Moment hierarchy for a Kitaev–Heisenberg-type model on a three-coordinated hexagonal net, K = (−1, −1), J = −0.3

Spins 1/2 with Pauli matrices σ = (X, Y, Z) sit on an infinite three-coordinated hexagonal net. Its 3D cell has six sites (A1 to A6), and A6(1,0,0) is A6 shifted by (1,0,0) cells. Each cell's nine bonds form two symmetry classes:
class 1, K₁ = −1: x-bond A1–A2; y-bond A3–A5; z-bond A4–A6 (making dimers)
class 2, K₂ = −1: x-bonds A3–A4, A5–A6(1,0,0); y-bonds A1–A6(0,−1,1), A2–A4(1,0,1); z-bonds A1–A3, A2–A5(0,−1,0) (making chains)
H = Σ K σᵞᵢσᵞⱼ + J Σ σᵢ·σⱼ counts each bond once, with J = −0.3. Here γ is the bond's own axis. Bound the ground-state energy per site, e.

Bounds and proved ranges are rounded outwards (lower ends down, upper ends up), and a tiny safety margin can shift even round values. Gaps and percentages come from the printed numbers.

Let k₁, k₂ be the means of ⟨σᵞσᵞ⟩ over each class and c₁, c₂ those of ⟨σ·σ⟩ over each class. Then e = −0.5 k₁ − k₂ − 0.15 c₁ − 0.3 c₂. A symmetry that permutes the bonds' axes permutes X, Y and Z with them, by a rotation that includes time reversal if the permutation is odd. One bond is diagonal in Bell states, with levels 1.9, 0.7, −1.3, −1.3. Term by term, e ≥ −(3/2) × 1.3 = −1.9500.

Any state bounds e from above. These repeat a unit along the given cell vectors, perhaps with commuting or disjoint gates on top, so that interval arithmetic can evaluate them on the infinite lattice.
optimized unit | repeated by | e ≤
six unentangled spins | (1,0,0) (0,1,0) (0,0,1) | −0.95 + 10⁻⁶
six spins with 9 commuting gates exp(−iθSᶻSᶻ), one a bond, in local axes | (1,0,0) (0,1,0) (0,0,1) | −1.0975
one 16-site and one 8-site cluster | (2,0,0) (0,2,0) (0,0,1) | −1.0659
one 12-site cluster joined by one 4-site, two 3-site and one 2-site gate | (1,1,−1) (1,0,0) (0,1,1) | −1.1042

The matrix ⟨P†Q⟩ over any list of operators is positive semidefinite in every state. A ground state averaged over symmetries keeps its energy, so entries can be equated under translations and 12 point operations, and many vanish or coincide by spin symmetries and time reversal. Optimizing over the remaining entries, or moments, is a semidefinite program, whose dual certificate is verified in interval arithmetic. The list is centred on A1, with 1 included, and reach is the sum of an operator's sites' distances from the centre, in bonds. For example, with A1, A2, A6(0,−1,1), A3 as sites 0 to 3, the matrix's real part includes
P \ Q | X₀ | X₁ | X₂ | iZ₀Y₂ | iZ₀Y₃
X₀ | 1 | k₁ | ⟨X₀X₂⟩ | k₂ | ⟨X₀X₂⟩
X₁ | k₁ | 1 | ⟨X₁X₂⟩ | 0 | 0
X₂ | ⟨X₀X₂⟩ | ⟨X₁X₂⟩ | 1 | −⟨X₀X₂⟩ | 0
iZ₀Y₂ | k₂ | 0 | −⟨X₀X₂⟩ | 1 | ⟨Y₂Y₃⟩
iZ₀Y₃ | ⟨X₀X₂⟩ | 0 | 0 | ⟨Y₂Y₃⟩ | 1

rung | operators added (how many) | moments | e ≥ | relative gap to −1.1042 | uncertified k₁, k₂, c₁, c₂ | seconds
1 | X, Y, Z to reach 1 (12); H's own bond strings to reach 1 (9) | 9 | −1.2842 | 16% | 0.58, 0.58, 0.94, 0.94 | <0.1
2 | X, Y, Z to reach 3 (66); H's own bond strings to reach 3 (27) | 234 | −1.2842 | 16% | 0.58, 0.58, 0.94, 0.94 | <0.1
3 | other Pauli strings on bonds to reach 3 (54) | 350 | −1.2054 | 9.2% | 0.54, 0.54, 0.87, 0.87 | 0.1
4 | products of spins two steps apart to reach 2 (81) | 739 | −1.1819 | 7.0% | 0.54, 0.54, 0.82, 0.82 | 0.4
5 | three-spin products to reach 3 (243) | 1369 | −1.1523 | 4.4% | 0.52, 0.52, 0.84, 0.84 | 2
6 | H's own bond strings to reach 7 (135); other Pauli strings on bonds to reach 5 (126) | 4286 | −1.1458 | 3.8% | 0.51, 0.51, 0.84, 0.84 | 24
Three-spin products live on connected triples.

Starting from rung 5's −1.1523, each group of operators is either dropped or extended by one shell, and the extensions' gains were used to choose rung 6:
operators | e ≥ if dropped | next reach (how many) | moments | e ≥ if extended
X, Y, Z | −1.1533 | 4 (138) | 2822 | −1.1518
H's own bond strings | −1.1523 | 5 (63) | 1981 | −1.1508
other Pauli strings on bonds | −1.1533 | 5 (126) | 2177 | −1.1469
products of spins two steps apart | −1.1538 | not run | – | –
three-spin products | −1.1819 | 5 (324) | 3155 | −1.1512
Dropping three-spin products costs most, 0.0296 or 62% of that rung's gap. Of the extensions that were run, that of other Pauli strings on bonds gains most, 0.0054 or 11% of that rung's gap. Adding other Pauli strings on bonds gained 0.0788 at first, but only 0.001 of that is lost by dropping them now.

Rung 6 raises the −1.9500 found by hand to −1.1458, with a separate certificate that isn't printed. So −1.1458 ≤ e ≤ −1.1042, which is 0.1542 to 0.1958 below the unentangled state's −0.95. Diagonalizing 12 sites with periods (1,1,−1) (1,0,0) (0,1,1) gives an uncertified −1.1284. Minimizing and maximizing a mean under rung 5 and e ≤ −1.1042 bounds it too.
symmetry-averaged mean | rung 6, uncertified | best trial state | proved range
k₁ | 0.511 | 0.471 | 0.237 to 0.738
k₂ | 0.511 | 0.474 | 0.365 to 0.623
c₁ | 0.844 | 0.877 | not run
c₂ | 0.844 | 0.879 | 0.568 to 0.971

At other values of J, rung 5 and a state with commuting gates, its repeating unit and angles chosen afresh for each row, give these bounds, beside the rung's uncertified means:
J | e ≥ | e ≤ | relative gap | k₁ | k₂ | c₁ | c₂
−0.9 | −1.9707 | −1.9374 | 1.7% | 0.46 | 0.46 | 0.95 | 0.95
−0.7 | −1.6893 | −1.6513 | 2.3% | 0.48 | 0.48 | 0.93 | 0.93
−0.5 | −1.4146 | −1.3445 | 5.2% | 0.49 | 0.49 | 0.90 | 0.90
−0.1 | −0.9159 | −0.8397 | 9.1% | 0.54 | 0.54 | 0.71 | 0.71
0.1 | −0.7545 | −0.6966 | 8.3% | 0.54 | 0.54 | 0.34 | 0.34
0.5 | −0.7501 | −0.7499 | 0.027% | 0.33 | 0.33 | −0.33 | −0.33